Sums of squares for the gap of a qutrit chain with a matrix-product ground state

On an infinite chain with the states |0⟩, |1⟩, |2⟩, Ω has amplitudes ⋯A(s₁)A(s₂)⋯, where
A(0) = [[1,0], [1,1]]
A(1) = [[2,1], [−2,−2]]
A(2) = [[1,1], [−1,1]]
In H = Σhᵢ, each h projects 2 adjacent sites on the kernel of their density matrix in Ω. Bound the bulk gap Δ.

All bounds are rounded outwards (lower ones down, upper ones up). The percentage width comes from the printed bounds.

The entries of A(s₁)A(s₂) give the 2-site states that occur in Ω:
(1,1): |00⟩ + 2|01⟩ + |02⟩ + 3|10⟩ + 2|11⟩ + |12⟩ + 2|20⟩
(1,2): |01⟩ + |02⟩ + |10⟩ + 3|12⟩ + |20⟩ − |21⟩ + 2|22⟩
(2,1): 2|00⟩ − 4|10⟩ − 4|21⟩ − 2|22⟩
(2,2): |00⟩ − |01⟩ + 2|02⟩ − 2|10⟩ + 2|11⟩ − 4|12⟩ + |20⟩ − 3|21⟩
They span 4 of 9 dimensions. Products of length 2 span all 2×2 matrices and 3 sites have exactly 4 zero-energy states. So on any longer stretch those differ only by their end indices, and Ω is the infinite chain's only one. The range of h is the orthogonal complement, spanned by these vectors:
|01⟩ + |02⟩ − |10⟩ + |21⟩
|00⟩ − |02⟩ + |11⟩ − |20⟩ + |22⟩
|01⟩ + |10⟩ − 2|11⟩ − |12⟩ − |21⟩
2|00⟩ − |01⟩ + |02⟩ + |10⟩ − |11⟩ − |20⟩
|00⟩ − |01⟩ − 2|02⟩ − |10⟩ + 3|20⟩ + |21⟩ + |22⟩

The transfer map E(X) = ΣA(s)XA(s)ᵀ is [[6,3,3,2], [−4,−2,−3,−1], [−4,−3,−2,−1], [6,4,4,6]] on X₁₁,X₁₂,X₂₁,X₂₂. From (x + 2)(x − 1)(x − 2)(x − 7) = 0 its top eigenvalue is λ = 7, with left eigenvector L = [[20,11], [11,18]] and right R = [[2,−1], [−1,4]]. The next in modulus is 2, so the correlation length is 0.798.

One site has density matrix [[134,−51,67], [−51,228,−71], [67,−71,268]]/630. A single mode Σₓe^(ikx)(Oₓ − ⟨O⟩)Ω is orthogonal to Ω, so Δ is at most its energy f/S, where f and S are the Fourier sums over all x of ⟨O₀†HOₓ⟩ and of the connected Cₓ = ⟨O₀†Oₓ⟩. Cₓ and S come from unrounded values:
O | ⟨O⟩ | C₀, C₁, C₂ | f | k | S | Δ ≤
|0⟩⟨0| | 67/315 | 0.167, 0.0114, −0.000991 | 0.267 + 0.0281 cos k | 0 | 0.190 | 1.56
|0⟩⟨1| | −17/210 | 0.355, 0.0173, 0.0232 | 0.559 − 0.00171 cos k | 0 | 0.445 | 1.26
|0⟩⟨2| | 67/630 | 0.414, 0.0615, 0.00320 | 0.586 + 0.0970 cos k | 0 | 0.547 | 1.25
|1⟩⟨0| | −17/210 | 0.206, 0.0173, 0.0232 | 0.1953 − 0.01994 cos k | 0 | 0.2960 | 0.593
|1⟩⟨1| | 38/105 | 0.231, −0.0493, 0.0160 | 0.261 − 0.0278 cos k | π | 0.373 | 0.775
|1⟩⟨2| | −71/630 | 0.413, 0.0356, 0.0162 | 0.509 + 0.0271 cos k | 0 | 0.523 | 1.03
|2⟩⟨0| | 67/630 | 0.201, 0.0615, 0.00320 | 0.1499 + 0.02943 cos k | 0 | 0.3340 | 0.537
|2⟩⟨1| | −71/630 | 0.349, 0.0356, 0.0162 | 0.299 − 0.00167 cos k | 0 | 0.460 | 0.647
|2⟩⟨2| | 134/315 | 0.244, −0.0558, 0.0126 | 0.2475 − (376/8379) cos k | π | 0.3934 | 0.744
Optimizing a plane wave of one tensor B that replaces the A's on 1, 2, 3, 4, 5 sites (8, 24, 72, 216, 648 parameters, 2 s) gives Δ ≤ 0.309, 0.2965, 0.29591, 0.29586, 0.29585 at k = π, 0, 0, 0, 0.

Lower bounds. Let εₘ be the least nonzero level of m consecutive terms with open ends. Terms more than 1 apart commute, so their products are ≥ 0, and ‖h‖ ≤ 1. Squaring the block and adding its translates, as Knabe did, then gives Δ ≥ (mεₘ − 1)/(m − 1). Gosset and Mozgunov's weights j(m + 1 − j) on the terms give (25/21)(ε₄ − 1/5) at m = 4. More flexibly, a semidefinite program makes Σᵢⱼhᵢhⱼ/(m − |i − j|) − γΣhᵢ/m + Y⊗1 − 1⊗Y ≥ 0 on the block, where Y acts on the excited states of m − 1 terms, within each class of strings that they connect. Over all translates Y cancels and only distant products are missing, so H² ≥ γH and Δ ≥ γ.
m | largest matrix | εₘ ≥ | Knabe | Gosset–Mozgunov | unknowns in Y | γ | seconds
2 | 27 | 0.2961 | none | none | 15 | 0.0597 | 0.02
3 | 81 | 0.3036 | none | 0.005 | 276 | 0.283 | 0.1
4 | 243 | 0.2973 | 0.0630 | 0.115 | 3003 | 0.29493 | 9.5

What mattered at m = 3. Each version of that inequality is limited by a worst block state (uncertified), whose products at distance 0, 1, … add up to about the best γ, in units of its energy. With Y = 0 it has 28, 52, 20% of its energy on successive terms, whereas Y forces equal shares.
version | products by distance | γ
Y = 0 | 1.000, −1.049, 0.047 | none
no products beyond distance 1 | 1.000, −0.884 | 0.115
full | 1.000, −0.761, 0.045 | 0.283

So 0.29493 ≤ Δ ≤ 0.29585, a width of 0.31% of the upper bound. A ring of 9 sites has gap 0.29583 (uncertified).